12 repelling beads joined by 18 springs

Classical beads a to l move in three dimensions. Each of the springs ab, ac, af, aj, bc, cd, de, dl, ef, ej, el, fg, fh, gh, hi, ij, ik, jk has the energy r²/2, and each of the 66 pairs of beads adds −ln r, r being their distance. Springs can cross. Enclose the lowest energy E₀.

Bounds are rounded outwards (lower ones down, upper ones up), the best c down, and energies in other dimensions up. Gaps come from the printed bounds.

For any w > 0, −ln r ≥ m(w) − wr²/2 with m = (1 + ln w)/2, and equality at w = 1/r². Giving each pair a weight w leaves Σ m(w) plus a quadratic form in the positions, with the matrix Ω = L − L(w), where L is the springs' graph Laplacian and L(w) that of the weights. So Ω ⪰ 0 proves E₀ ≥ Σ m(w).

Equal weights. The degrees are 4, 2, 3, 3, 4, 4, 2, 3, 3, 4, 2, 2, and det(λ − L) = λ(λ − 1)²(λ − 3)³(λ − 4)²(λ − 5)²(λ² − 7λ + 4). Its lowest nonzero root, 0.6277, must cover the eigenvalue 12w of L(w), so w = 0.0523 (rounded down) and E₀ ≥ −64.38.

Paths. There are 18, 26, 22 pairs at graph distances D = 1, 2, 3. Try w = c/D². By Cauchy–Schwarz a pair's r² is at most D times the sum of r² along a shortest path, so it loads each spring there by c/D, shared equally among such paths. The loads, divided by c, are
af aj ef ej: 1 + 5/2 + (16/3)/3 = 5.2778
ac de fh ij: 1 + 3/2 + (13/3)/3 = 3.9444
ab el fg jk: 1 + 2/2 + (14/3)/3 = 3.5556
cd hi: 1 + 4/2 + (5/3)/3 = 3.5556
bc dl gh ik: 1 + 1/2 + (4/3)/3 = 1.9444
Loads up to 1 keep Ω ⪰ 0, so c ≈ 0.1895. The unrounded c gives m ≈ −0.3318, −1.0249, −1.4304 and E₀ ≥ −64.09. Testing Ω directly allows c = 0.2601, for −53.64.

Free weights. E is convex in the Gram matrix of the beads, so its minimum in 11 dimensions is easy to find, and its unrounded distances give the best w, here rounded down.
pairs | D | r | w | m
ab el fg jk | 1 | 1.930 | 0.268 | −0.15838
ac de fh ij | 1 | 1.841 | 0.295 | −0.11039
af aj ef ej | 1 | 2.415 | 0.171 | −0.38305
bc dl gh ik | 1 | 1.282 | 0.608 | 0.25121
cd hi | 1 | 1.953 | 0.262 | −0.16971
ad ce fi hj | 2 | 2.806 | 0.127 | −0.53178
ae fj | 2 | 2.295 | 0.189 | −0.33300
ag ak bf bj eg ek fl jl | 2 | 4.214 | 0.0563 | −0.93853
ah ai cf cj df dj eh ei | 2 | 3.922 | 0.0649 | −0.86745
bd cl gi hk | 2 | 3.222 | 0.0963 | −0.67014
al be fk gj | 3 | 3.741 | 0.0714 | −0.81973
bg bk gl kl | 3 | 5.896 | 0.0287 | −1.27543
bh bi cg ck dg dk hl il | 3 | 5.758 | 0.0301 | −1.25162
bl gk | 3 | 4.473 | 0.0499 | −0.99887
ch ci dh di | 3 | 5.626 | 0.0315 | −1.22888
Ω has the diagonal 2.465, 0.676, 1.359, 1.359, 2.465, 2.465, 0.676, 1.359, 1.359, 2.465, 0.676, 0.676, and exact elimination finds only the positive pivots 2.47, 0.459, 0.369, 0.563, 1.97, 1.15, 0.423, 0.182, 0.02, 0.03, 0.0009. So E₀ ≥ −47.171. Weights of 14 digits (0.01 s) give −47.127901, and with the best of 150 descents in 3D,
−47.127901 ≤ E₀ ≤ −47.127900.

Relative to the spring energy, which the virial theorem fixes at 33, the gap is 52% with equal weights, 51% with paths, 20% with the best c and under 0.0001% with free weights. The relaxed optimum spans 3 dimensions (numerically), with Σx² = 57.7, 14.5, 14.5 along its principal axes. The best energies found in 1D (−31.0616) and in 2D (−46.6435) obey the same bound.